Bottom of the lowest band, from local energies, in a rhombohedral lattice with space group R3c

A particle in the infinite continuum has H = −∇² + V, where

V = 2 C₁ − 2.5 C₂
C₁ = sin(x − 2z) − sin(y + 2z) − sin(x − y + 2z)
C₂ = [sin(2x − y) − sin(x − 2y) − sin(x + y)] sin 3z

The coordinates are the phases bᵢ·r of the conventional cell's reciprocal basis, so ∇² = ∂x² + ∂x∂y + ∂y² + 0.1∂z², with energies in units of ħ²b₁²/2m. Reciprocal vectors G = (h, j, l) have integer entries with j + l − h divisible by 3, and |G|² = h² + hj + j² + 0.1l². Bound the least energy E₀, which is measured from V's mean.

Bounds are rounded outwards (lower ones down, upper ones up). Percentages come from the printed numbers.

Term by term V ≥ −(2×3 + 2.5×3) = −13.5, and subdividing the cell proves V ≥ v = −6.99. To improve on E₀ ≥ −6.99, write H = (∇ + ∇S)†·(∇ + ∇S) + ε, with S real and periodic. Here ε = V + ∇²S − |∇S|² is the local energy of exp(−S). The first term is nonnegative and annihilates exp(−S), so min ε ≤ E₀ ≤ max ε (Barta).

Build S from C₁ and C₂. Each symmetrized wave C below has −∇²C = tC, so its coefficient in ∇Cᵢ·∇Cⱼ is that in CᵢCⱼ times (tᵢ + tⱼ − t)/2.

wave | t | size at most
C₁ | 1.4 | 3
C₂ | 3.9 | 3
C₃ = cos(x + 4z) + cos(y − 4z) + cos(x − y − 4z) | 2.6 | 3
C₄ = cos(2x − y) + cos(x − 2y) + cos(x + y) | 3 | 3
C₅ = cos 6z | 3.6 | 1
C₆ = cos(2x − 4z) + cos(2y + 4z) + cos(2x − 2y + 4z) | 5.6 | 3
C₇ = [cos(2x − y) + cos(x − 2y) + cos(x + y)] cos 6z | 6.6 | 3
C₈ = sin(3x − 2y − z) + sin(3x − y + z) − sin(2x − 3y − z) − sin(2x + y + z) − sin(x − 3y + z) − sin(x + 2y − z) | 7.1 | 6
C₉ = cos 3x + cos 3y + cos(3x − 3y) | 9 | 3
C₁₀ = sin(3x − 2y + 5z) + sin(3x − y − 5z) − sin(2x − 3y + 5z) − sin(2x + y − 5z) − sin(x − 3y − 5z) − sin(x + 2y + 5z) | 9.5 | 6
C₁₁ = cos(4x − 2y) + cos(2x − 4y) + cos(2x + 2y) | 12 | 3
C₁₂ = cos(3x + 6z) + cos(3y − 6z) + cos(3x − 3y − 6z) | 12.6 | 3
C₁₃ = cos(3x − 6z) + cos(3y + 6z) + cos(3x − 3y + 6z) | 12.6 | 3
C₁₄ = [cos(4x − 2y) + cos(2x − 4y) + cos(2x + 2y)] cos 6z | 15.6 | 3

C₁² = 3/2 − C₃ + C₄ − (1/2) C₆, so |∇C₁|² = 21/10 − (1/10) C₃ − (1/10) C₄ + (7/10) C₆
C₁C₂ = −(1/4) C₈ + (1/4) C₁₀, so ∇C₁·∇C₂ = (9/40) C₈ − (21/40) C₁₀
C₂² = 3/4 − (1/2) C₄ − (3/4) C₅ + (1/2) C₇ + (1/2) C₉ − (1/4) C₁₁ − (1/4) C₁₂ − (1/4) C₁₃ + (1/4) C₁₄, so |∇C₂|² = 117/40 − (6/5) C₄ − (63/40) C₅ + (3/10) C₇ − (3/10) C₉ + (21/40) C₁₁ + (3/5) C₁₂ + (3/5) C₁₃ − (39/40) C₁₄

For S = s₁C₁ + s₂C₂, ε has mean −2.1 s₁² − 2.925 s₂², and its terms include C₁ times 2 − 1.4 s₁ and C₂ times −2.5 − 3.9 s₂.

The coefficients 10/7 and −25/39 would make ∇²S cancel V. Tuned for a term-by-term estimate, S = 0.17 C₁ − 0.28 C₂ gives
ε = −0.29001 + 1.762 C₁ − 1.408 C₂ + 0.00289 C₃ + 0.09697 C₄ + 0.12348 C₅ − 0.02023 C₆ − 0.02352 C₇ + 0.02142 C₈ + 0.02352 C₉ − 0.04998 C₁₀ − 0.04116 C₁₁ − 0.04704 C₁₂ − 0.04704 C₁₃ + 0.07644 C₁₄.
The waves add up to at most 11.199 in size, so E₀ ≥ −11.49, which is no better than v.

Tuned for the true minimum, S = 0.52 C₁ − 0.37 C₂ gives
ε = −0.9682725 + 1.272 C₁ − 1.057 C₂ + 0.02704 C₃ + 0.19132 C₄ + 0.2156175 C₅ − 0.18928 C₆ − 0.04107 C₇ + 0.08658 C₈ + 0.04107 C₉ − 0.20202 C₁₀ − 0.0718725 C₁₁ − 0.08214 C₁₂ − 0.08214 C₁₃ + 0.1334775 C₁₄.
Subdivision proves −3.82 ≤ ε ≤ 3.9 everywhere.

Since min ε is concave in S, it can be maximized numerically, and then proved by subdivision. The listed waves join S in order of their terms' sizes in the last ε above. The shortfall is measured from the upper end of −3.019 ≤ E₀ ≤ −3.018, which Ritz's method and a Schur complement give in 481 fully symmetric functions (the ground state is positive, so it has that symmetry).

waves in S | rounded coefficients of C₁, C₂ | E₀ ≥ | relative shortfall | time
C₁ and C₂ | 0.52, −0.37 | −3.810 | 26% | 1.1 s
+ C₄, C₁₀ | 0.48, −0.37 | −3.788 | 26% | 3.2 s
+ C₆, C₈, C₁₄ | 0.67, −0.41 | −3.565 | 18% | 0.8 s
+ C₃, C₅, C₇, C₉, C₁₁, C₁₂, C₁₃ | 0.70, −0.44 | −3.226 | 6.9% | 0.98 s

Add one wave to C₁ and C₂ and optimize again, for six of the twelve others. C₄ with a rounded coefficient of −0.022 gives E₀ ≥ −3.788 (removing 2.8% of the shortfall), C₆ with −0.016 gives −3.776 (4.3%), C₈ with 0.021 gives −3.784 (3.3%) and C₁₄ with 0.0024 gives −3.776 (4.3%). C₁₀ and C₁₂ each remove little or nothing.

Second-order perturbation theory gives −2²×(3/2)/1.4 − 2.5²×(3/4)/3.9 ≈ −5.488, which is provably too low, by about 82% of |E₀|.